Heisenberg network of six spins with a uniform cavity mode

With Pauli matrices X, Y, Z, and no cut-off on the quanta, whose energy is the unit,
H = h + a†a + gV(a + a†), g = 0.3,
h = X₁ + X₂ + X₃ + X₄ + X₅ + X₆ + 0.5(X₁X₂ + Y₁Y₂ + Z₁Z₂ + X₁X₄ + Y₁Y₄ + Z₁Z₄ + X₂X₃ + Y₂Y₃ + Z₂Z₃ + X₂X₄ + Y₂Y₄ + Z₂Z₄ + X₂X₅ + Y₂Y₅ + Z₂Z₅ + X₂X₆ + Y₂Y₆ + Z₂Z₆ + X₃X₄ + Y₃Y₄ + Z₃Z₄ + X₃X₅ + Y₃Y₅ + Z₃Z₅ + X₄X₅ + Y₄Y₅ + Z₄Z₅ + X₄X₆ + Y₄Y₆ + Z₄Z₆ + X₅X₆ + Y₅Y₆ + Z₅Z₆),
V = Z₁ + Z₂ + Z₃ + Z₄ + Z₅ + Z₆.
Enclose the lowest energy E.

Bounds, which may include a small safety margin, are rounded outwards (lower ones down, upper ones up). Gaps come from the printed numbers.

h has the lowest level −6.500. With |A|² = A†A, dropping |a + gV|² leaves h − 0.09V² ≥ −6.689, where
V² = 6 + 2(Z₁Z₂ + Z₁Z₃ + Z₁Z₄ + Z₁Z₅ + Z₁Z₆ + Z₂Z₃ + Z₂Z₄ + Z₂Z₅ + Z₂Z₆ + Z₃Z₄ + Z₃Z₅ + Z₃Z₆ + Z₄Z₅ + Z₄Z₆ + Z₅Z₆).
The bound ignores the commutators
C = [h, V] = −2i(Y₁ + Y₂ + Y₃ + Y₄ + Y₅ + Y₆),
D = [V, C] = −4(X₁ + X₂ + X₃ + X₄ + X₅ + X₆),
C†C = 24 + 8(Y₁Y₂ + Y₁Y₃ + Y₁Y₄ + Y₁Y₅ + Y₁Y₆ + Y₂Y₃ + Y₂Y₄ + Y₂Y₅ + Y₂Y₆ + Y₃Y₄ + Y₃Y₅ + Y₃Y₆ + Y₄Y₅ + Y₄Y₆ + Y₅Y₆).

Eigenstates have ⟨[H, Va]⟩ = ⟨(C − V)a − gV²⟩ = 0. Adding cg times this and its adjoint turns the square into |a + g(1 − c)V − gcC|², and leaves h − g²[(1 + c²)V² − c(1 − c)D + c²C†C]. Its lowest level, a lower bound on E for any c, is at least −6.616 at c = 0.15, −6.608 at 0.2, −6.607 at 0.25, −6.615 at 0.3 and −6.654 at 0.4 (near the best of eleven values tried, 20 ms in all). For c = 0.25 the operator is
h − 0.095625V² + 0.016875D − 0.005625C†C = −0.70875 + 0.9325(X₁ + X₂ + X₃ + X₄ + X₅ + X₆) + 0.5(X₁X₂ + X₁X₄ + X₂X₃ + X₂X₄ + X₂X₅ + X₂X₆ + X₃X₄ + X₃X₅ + X₄X₅ + X₄X₆ + X₅X₆) + 0.455(Y₁Y₂ + Y₁Y₄ + Y₂Y₃ + Y₂Y₄ + Y₂Y₅ + Y₂Y₆ + Y₃Y₄ + Y₃Y₅ + Y₄Y₅ + Y₄Y₆ + Y₅Y₆) + 0.30875(Z₁Z₂ + Z₁Z₄ + Z₂Z₃ + Z₂Z₄ + Z₂Z₅ + Z₂Z₆ + Z₃Z₄ + Z₃Z₅ + Z₄Z₅ + Z₄Z₆ + Z₅Z₆) − 0.045(Y₁Y₃ + Y₁Y₅ + Y₁Y₆ + Y₃Y₆) − 0.19125(Z₁Z₃ + Z₁Z₅ + Z₁Z₆ + Z₃Z₆).

The adiabatic bound works with the coordinate q = (a + a†)/2 instead. The zero-point energy of an oscillator of frequency κ gives a†a ≥ (1 − κ²)q² − (1 − κ)/2, and what is left can be minimized at each q. The lowest level of h + 0.6qV is concave in q, so it lies above its chords, and its slope is at most 3.6 in size. At q = 0, ±0.4, …, ±2.4 it is at least −6.501, −6.557, −6.719, −6.965, −7.273, −7.625, −8.007. With κ = 0.7 the worst piece is −6.501 − 0.14q + 0.51q² − 0.15, at q ≈ 0.137, so E ≥ −6.661. A finer and wider grid gives −6.600 at κ = 0.82, and a coherent state at q = 0 gives E ≤ −6.499.

Ritz gives −6.5596 with 1 quantum, −6.56459 with 2 and −6.5650141 with 4. From below, E ≥ x if every 64×64 pivot Fₙ = h + n − x − (n + 1)g²VFₙ₊₁⁻¹V is positive, where a completed square shows Fₙ ≥ n/2 for large n. With that and Ritz at 23 quanta, E is in [−6.5650155, −6.5650154] (0.1 s). Relative to the shift from h's level (≈ 0.0650) the gaps are 191% (square), 65% (commutator) and 54% (adiabatic).

uncertified means | h | V² | D | C†C
lowest level at c = 0 | −6.49 | 2.18 | 7.97 | 7.28
at c = 0.25 | −6.49 | 2.16 | 7.98 | 7.37
Ritz state, with ⟨a†a⟩ ≈ 0.028 | −6.45 | 2.11 | 7.81 | 7.92

As g varies, with the lower bounds on the left:
g | square | commutator (c) | adiabatic (κ) | E | coherent state
0.075 | −6.512 | −6.507 (0.2) | −6.508 (0.985) | [−6.504, −6.503] | −6.499
0.15 | −6.546 | −6.526 (0.2) | −6.526 (0.95) | [−6.516, −6.515] | −6.499
0.225 | −6.604 | −6.559 (0.25) | −6.555 (0.9) | [−6.536, −6.535] | −6.499
0.3 | −6.689 | −6.607 (0.25) | −6.600 (0.82) | [−6.566, −6.565] | −6.499
0.45 | −6.946 | −6.760 (0.25) | −6.749 (0.55) | [−6.665, −6.664] | −6.499
0.6 | −8.305 | −8.242 (0.05) | −8.655 (0) | [−8.168, −8.167] | −8.154